A Landau-level droplet of seven spin-polarized fermions at L = 71 with inverse-square repulsion: bounds from smaller clusters

Seven spin-polarized fermions in the plane are restricted to one Landau level, with orbitals of angular momentum 0, 1, 2, … and total angular momentum L = 71, which leaves 18,138 states. A pair of relative angular momentum m (odd) has the energy V_m = 1/m, which is 1/r² in the lowest level, scaled. Bound the least interaction energy E.

Bounds are rounded outwards (lower ones down, upper ones up), the certificate's constant down, and the first term of each S(x) up. Gaps come from the printed numbers.

The energy is Σ V_m n_m, where n_m ≥ 0 is the mean number of pairs with that m, so conditions on the n_m bound it from below. The m of the 21 pairs sum to 7/2 times the part of L that isn't in the centre of mass, so Σ m n_m ≤ 7·71/2 = 248.5, a mean m ≤ 71/6. The optimum, on the convex hull of V_m, is n₁₁ = 12.25 and n₁₃ = 8.75, with V₁₁ = 1/11 and V₁₃ = 1/13, so E ≥ 12.25·(1/11) + 8.75·(1/13) → 1.78.

The guiding-centre structure factor at wave number √x is a mean square. Averaged over directions, that says S(x) = 3.5 exp(x/2) + Σ n_m L_m(x) ≥ 0, with Laguerre's L_m. With the first term rounded up, that optimum has S(0.3) ≈ 4.07 + 12.25·(−0.465) + 8.75·(−0.460) ≈ −5.7. Imposing it at 19 points up to x = 5 gives 2.54, at n₅ ≈ 4.39, n₇ ≈ 9.43, n₂₁ ≈ 2.29 and n₂₃ ≈ 4.89 (rounded afterwards). The rounded certificate is V_m ≥ 0.286 − 0.00974 m + 0.217 L_m(0.3) + 0.03 L_m(0.8) for m = 1, 3, …, 71, so E ≥ 21·0.286 − 0.00974·248.5 − 0.217·4.07 − 0.03·5.23 ≥ 2.54.

Clusters give another bound. Let e_k(M) be the least energy of k particles with angular momentum M. Any k of the seven have the same energy per pair as the whole, and a mean internal M ≤ 71(k − 1)/6, so the lower convex hull of e_k over all M ≤ 71 bounds that energy. Only M near the mean are listed, but the hull also takes in the others, bounded by diagonalization or by the hull for k − 1.
k = 3, mean M ≤ 71/3: for M = 19 to 28, e₃ ≥ 0.3541, 0.3525, 0.3007, 0.3007, 0.2997, 0.2613, 0.2613, 0.2607, 0.2311, 0.2311. The hull rests on M = 21 and 24, so E ≥ (21/3)·[(1/9)·0.3007 + (8/9)·0.2613] ≥ 1.85.
k = 4, mean M ≤ 71/2: for M = 31 to 40, e₄ ≥ 0.7266, 0.7149, 0.7078, 0.6344, 0.6344, 0.6255, 0.6221, 0.5629, 0.5629, 0.556. The hull rests on M = 34 and 38, so E ≥ (21/6)·[(5/8)·0.6344 + (3/8)·0.5629] ≥ 2.12.

From above, the best single configuration, in the orbitals 0, 1, 12, 13, 14, 15, 16, has n₁, n₃, …, n₁₅ ≈ 1.54, 1.65, 3.25, 2.88, 2.68, 2.02, 0.92, 0.56 and, from all its unrounded n_m, E ≤ 3.98. Diagonalization gives 0.02, 3.01, 3.85, 2.67, 1.74, 1.26, 1.12, 1.15 and E ≤ 2.94.
bound | largest matrix | E ≥ | gap/2.94 | time
pairs | 1 | 1.78 | 39% | –
pairs and S(x) | 1 | 2.54 | 14% | 0.1 s
k = 3 | 65 | 1.85 | 37% | 30 ms
k = 4 | 764 | 2.12 | 28% | 0.9 s

For L = 68 to 73, the best of these methods, rerun at each L, put E in [2.65, 3.04], [2.61, 2.95], [2.58, 2.95], [2.54, 2.94], [2.51, 2.90], [2.47, 2.85].